Casimir inequalities for a spin-(½, 1, 1) Heisenberg strip with three sites and nine squares per cell

Each cell n ∈ ℤ has spins aₙ, bₙ and cₙ of lengths ½, 1 and 1 (ħ = 1), and

H = Σₙ [aₙ·bₙ + aₙ·cₙ + bₙ·bₙ₊₁ + bₙ·cₙ₊₁ + cₙ·bₙ₊₁ + cₙ·cₙ₊₁].

Bound the ground-state energy per cell, e, in exact rationals by adding angular momenta.

Bounds and percentage ranges are rounded outwards (lower ends down, upper ends up), but a fraction's decimal after ≈ is rounded to the nearest. The gap and percentages come from the printed bounds.

Averaged over n, let x = ⟨aₙ·bₙ + aₙ·cₙ⟩/2, y = ⟨bₙ·bₙ₊₁ + cₙ·cₙ₊₁⟩/2 and z = ⟨bₙ·cₙ₊₁ + cₙ·bₙ₊₁⟩/2, so that e = 2x + 2y + 2z. A block here is two groups of spins, with one coupling inside each and one between them. The pairs in a group of total length A add up to [A(A + 1) − Σs(s + 1)]/2, and groups of lengths A ≥ B have a scalar product in [−B(A + 1), AB]. A block's lowest level, averaged over its images under the lattice's symmetries, is a linear inequality on the means, and a linear program combines these.

Single bonds give x ≥ −1, y ≥ −2 and z ≥ −2, so e ≥ −2 − 4 − 4 = −10.

Blocks of three spins:
- a₁·(b₁ + c₁) ≥ −½×(2 + 1), so x ≥ −3/4 (the last optimum had −1).
- b₂·(b₁ + c₁) ≥ −1×(2 + 1), so y + z ≥ −3 (was −4).
Then e = 2x + 2(y + z) ≥ −3/2 − 6 = −15/2 = −7.5. An optimal point is x = −3/4, y = −3/2, z = −3/2.

Blocks of four spins:
- b₂·(b₁ + c₁ + b₃) ≥ −1×(3 + 1), so 2y + z ≥ −4 (was −9/2).
- c₂·(b₁ + c₁ + b₃) ≥ −1×(3 + 1), so y + 2z ≥ −4 (was −9/2).
Then e = 2x + (2/3)(2y + z) + (2/3)(y + 2z) ≥ −3/2 − 8/3 − 8/3 = −41/6 ≈ −6.8333. An optimal point is x = −3/4, y = −4/3, z = −4/3.

Blocks of five spins:
- b₂·(b₁ + c₁ + b₃ + c₃) ≥ −1×(4 + 1), so y + z ≥ −5/2 (was −8/3).
Then e = 2x + 2(y + z) ≥ −3/2 − 5 = −13/2 = −6.5. An optimal point is x = −3/4, y = −5/4, z = −5/4.

Blocks of six spins:
- b₂·(b₁ + c₁ + a₂ + b₃ + c₃) ≥ −1×(9/2 + 1), so x + 2y + 2z ≥ −11/2 (was −23/4).
Then e = x + (x + 2y + 2z) ≥ −3/4 − 11/2 = −25/4 = −6.25. An optimal point is x = −3/4, y = −1, z = −11/8.

All two-group blocks of up to six among nine consecutive spins (ordered a₁, b₁, c₁, a₂, …), with 12 unknowns, stay at −25/4.

From above, take products of blocks in which two groups at full length are coupled to their least total spin. The projection theorem gives the moments, and a bond between blocks has their product. Periods of 1, 2 and 3 cells were searched.
- Single spins, repeated every two cells: point a₁, b₂, c₂ up and b₁, c₁, a₂ down. Then x = −1/2, y = −1 and z = −1, so e ≤ −5.
- Pairs: nothing lower was found.
- Up to four spins: nothing lower was found.

Numerically, locally translation-invariant density matrices on 8 spins certify e ≥ −6.148 (0.8 s for the best cluster tried), and a matrix-product state of bond dimension 32 certifies e ≤ −5.886 (1 s). The gap between the rational bounds −25/4 and −5 is 1.25, about 21% of |e| ≈ 5.886. By the numerical bounds, the rational lower bound's own error is 8 to 30% of that gap.

The matrix-product state has x = −0.6640, y = −1.1395 and z = −1.1396 (uncertified). Its excess over −25/4, which includes its own error, is the sum of each inequality's slack times its multiplier:

inequality | slack | multiplier | product
x ≥ −3/4 | 0.0860 | 1 | 0.0860
x + 2y + 2z ≥ −11/2 | 0.2778 | 1 | 0.2778

These products, from the rounded means, add up to 0.3638.

With coupling J on the z bonds, e = 2x + 2y + 2Jz. Other blocks then matter too:
- b₂·(b₁ + a₂ + b₃) ≥ −1×(5/2 + 1), so x + 2y ≥ −7/2.
- c₂·(b₁ + a₂ + b₃) ≥ −1×(5/2 + 1), so x + 2z ≥ −7/2.

J | optimal x, y, z | e ≥
0 to 1 | −3/4, −11/8, −1 | −17/4 − 2J
1 to 2 | −3/4, −1, −11/8 | −7/2 − (11/4)J
2 to 4 | −1/2, −1, −3/2 | −3 − 3J